Cutting the cyclononatetraenyl cation into fragments: lower bounds in the Hubbard model

The neutral parent is C₉H₉, with the SMILES [CH]1C=CC=CC=CC=C1. Its nine carbons, numbered in that order, have one π orbital each, and the nine bonds are 1–2–…–9 and 1–9. The Hamiltonian is H = −t Σ hᵢⱼ + U Σ nᵢ↑nᵢ↓, where hᵢⱼ = Σσ (c†ᵢσ cⱼσ + h.c.) hops along a bond. Here t = 1 and U = 4, so energies are in units of t.

We bound E₀, the lowest energy of this finite lattice model with eight π electrons, using interacting pieces of at most four atoms.

Bounds are rounded outwards (lower ones down, upper ones up). Gaps and percentages come from the printed numbers.

From above, the best determinant found, which breaks spin symmetry with |n↑ − n↓| up to 0.77, gives −5.035 and a Lanczos vector of spin 1 over 15,876 determinants gives E₀ ≤ −6.181, with a hopping energy of −8.98. For a lower bound, put xᵢ = nᵢ − 1 and qᵢ = xᵢ²/2. Since Σxᵢ = −1, the on-site terms equal 4Σqᵢ − 2, and any multiple μ(Σxᵢ + 1) can be subtracted. If H is cut into pieces, E₀ is at least the sum of their lowest eigenvalues, each taken over all electron numbers N and spins S (Anderson's bound).

Start with the bonds. Each term is shared equally among those of the nine pieces that contain it. Here μ = −2.4, which leaves a constant of 0.4. Like pieces share a row.

piece | how many | N, S | energy ≥
−h₁₂ + 2(q₁ + q₂) + 1.2(x₁ + x₂) | 9 | 2, 0 | −1.237

So E₀ ≥ 0.4 − 9×1.237 = −10.733.

The next table tunes the shares, then adds a free-electron piece that spans the whole graph (its minimum is −Σ|one-electron levels|), and then lets overlapping pieces trade terms Sᵢ·Sⱼ, xᵢxⱼ and longer hops that cancel in the sum. Each entry has its own tuned μ.

pieces | how many | atoms in each | equal | tuned | free piece | trades | gap/hopping energy | seconds
bonds | 9 | 2 | −10.66 | −10.66 | −9.26 | −9.26 | 34% | 0.2
stars (an atom and its neighbours) | 9 | 3 | −8.01 | −7.80 | −7.80 | −7.55 | 15% | 0.3
connected sets of four | 9 | 4 | −7.67 | −7.23 | −7.23 | −7.05 | 9.7% | 0.6

For the connected sets of four, the three steps remove 30%, 0% and 12% of the equal shares' gap.

Here is a whole certificate on the connected sets of four, with the shares from the column “trades” rounded. Here μ = −1.15, which leaves a constant of −0.85. Copies are images under the symmetries of H. A piece's slack is its mean in the symmetry-averaged trial state less its bound.

piece | copies | N, S | energy ≥ | slack
−0.31(h₁₂ + h₃₄) + 0.02(h₁₃ + h₂₄) − 0.07h₁₄ − 0.33h₂₃ + 0.3(q₁ + q₄) + 1.7(q₂ + q₃) + 0.07(x₁ + x₄) + 0.49(x₂ + x₃) − 0.24(x₁x₂ + x₃x₄) + 0.48x₂x₃ − 0.07(S₁·S₂ + S₃·S₄) + 0.14S₂·S₃ | 9 | 4, 0 | −0.604 | 0.083
−0.05(h₁₂ + h₁₉ + h₂₃ + h₃₄ + h₄₅ + h₅₆ + h₆₇ + h₇₈ + h₈₉) − 0.04(h₁₃ + h₁₈ + h₂₄ + h₂₉ + h₃₅ + h₄₆ + h₅₇ + h₆₈ + h₇₉) + 0.07(h₁₄ + h₁₇ + h₂₅ + h₂₈ + h₃₆ + h₃₉ + h₄₇ + h₅₈ + h₆₉) + 0.03(x₁ + x₂ + x₃ + x₄ + x₅ + x₆ + x₇ + x₈ + x₉) | 1 | free | −0.842 | 0.200

So E₀ ≥ −0.85 − 9×0.604 − 0.842 = −7.128. The slacks of all copies add up to 0.947, which is this certificate's gap, and 79% of that lies in the piece on {1, 2, 3, 4} and its images. The best entry in the table of all the cuts gives −7.05 ≤ E₀ ≤ −6.181.